Spectral gap of a quantum graph with nine vertices and 14 wires

The wires are AC, AH, BC, CE, CG, EH, GH of length 1; AB, AD, BD, DE, EF, FG, FI of length 2. The Hamiltonian is −d²/dx², with ψ continuous and outgoing slopes that add up to zero at each vertex, so λ₁ = 0. Bound the gap λ₂. Does deleting a wire raise it or lower it?

Bounds are rounded outwards (lower ones down, upper ones up). Percentages and ratios come from the printed bounds.

Cutting FI disconnects the graph, so rearrangement compares it only with an interval of the same length 21 (Nicaise): λ₂ ≥ π²/441 ≥ 0.0223.

From above, take ψ linear on each wire, with A = −2, B = −3, C = −1, D = −3, E = 0, F = 6, G = 1, H = −1, I = 10.

wire | ℓ | ∫ψ′² | ∫ψ | ∫ψ²
AB | 2 | 1/2 | −5 | 38/3
AC | 1 | 1 | −3/2 | 7/3
AD | 2 | 1/2 | −5 | 38/3
AH | 1 | 1 | −3/2 | 7/3
BC | 1 | 4 | −2 | 13/3
BD | 2 | 0 | −6 | 18
CE | 1 | 1 | −1/2 | 1/3
CG | 1 | 4 | 0 | 1/3
DE | 2 | 9/2 | −3 | 6
EF | 2 | 18 | 6 | 24
EH | 1 | 1 | −1/2 | 1/3
FG | 2 | 25/2 | 7 | 86/3
FI | 2 | 8 | 16 | 392/3
GH | 1 | 4 | 0 | 1/3
all | 21 | 60 | 4 | 243

With its mean removed, λ₂ ≤ 60/(243 − 4²/21) = 1260/5087 ≤ 0.2477.

On all such functions, ∫ψ′² − 0.24∫ψ² has the diagonal (2.52, 1.6, 3.68, 1.02, 2.52, 1.02, 2.18, 2.76, 0.34) and the off-diagonals −1.04 for ℓ = 1 and −0.58 for ℓ = 2. Of its pivots 2.52, 1.47, 2.13, 0.191, −3.21, 1.12, 3.02, 5.52, 0.0046, one is negative, so these functions' gap exceeds 0.24. The rest of a general ψ vanishes at the vertices, adds its energy without a cross term, and costs at least π²/4. By Cauchy–Schwarz, 1/λ₂ ≤ 1/0.24 + 4/π², so λ₂ ≥ 0.2187. Dividing the wires into equal elements, the same two arguments give:

length | nodes | lower | upper | width/upper | time
1 | 16 | 0.2241 | 0.2294 | 2.3% | 2 ms
1/2 | 37 | 0.2248 | 0.2262 | 0.62% | 3 ms
1/4 | 79 | 0.22501 | 0.22534 | 0.15% | 4 ms
1/8 | 163 | 0.225059 | 0.225140 | 0.036% | 20 ms

On a wire of length ℓ, a solution of energy k² is fixed by its end values, which allows an exact count. The number of levels below k² is Σ⌊kℓ/π⌋ plus the number of negative Gaussian pivots of the vertex matrix with diagonal Σ cot kℓ and off-diagonals −1/sin kℓ.

Here every kℓ is below π, so only the pivots count.

k | pivots, A to I | count
0.47441 | 5.33, 3.10, 4.55, 0.395, −6.99, 2.37, 6.30, 11.6, 5.2×10⁻⁵ | 1
0.47442 | 5.33, 3.10, 4.55, 0.394, −7.00, 2.37, 6.30, 11.6, −4.5×10⁻⁶ | 2

The count alone gives 0.2250648 ≤ λ₂ ≤ 0.2250744, and its lower bound is 10 times the first one.

Deleting a wire removes both a connection and some length. The same count is repeated for each wire that lies on a loop.

deleted | trial ψ at its vertices | new λ₂ ≥ | new λ₂ ≤ | change of midpoint
EF | 0, 6 | 0.14075 | 0.14076 | −37%
FG | 6, 1 | 0.15547 | 0.15549 | −31%
DE | −3, 0 | 0.20523 | 0.20524 | −8.8%
BC | −3, −1 | 0.20587 | 0.20588 | −8.5%
CG | −1, 1 | 0.19323 | 0.19324 | −14%
GH | 1, −1 | 0.20948 | 0.20949 | −6.9%
AB | −2, −3 | 0.23741 | 0.23742 | +5.5%
AC | −2, −1 | 0.22182 | 0.22183 | −1.4%
AD | −2, −3 | 0.23802 | 0.23803 | +5.8%
AH | −2, −1 | 0.20504 | 0.20505 | −8.9%
CE | −1, 0 | 0.21498 | 0.21499 | −4.5%
EH | 0, −1 | 0.22307 | 0.22308 | −0.89%
BD | −3, −3 | 0.24243 | 0.24244 | +7.7%

Among these, the largest rise is 7.7%, for BD, and the largest fall is 37%, for EF.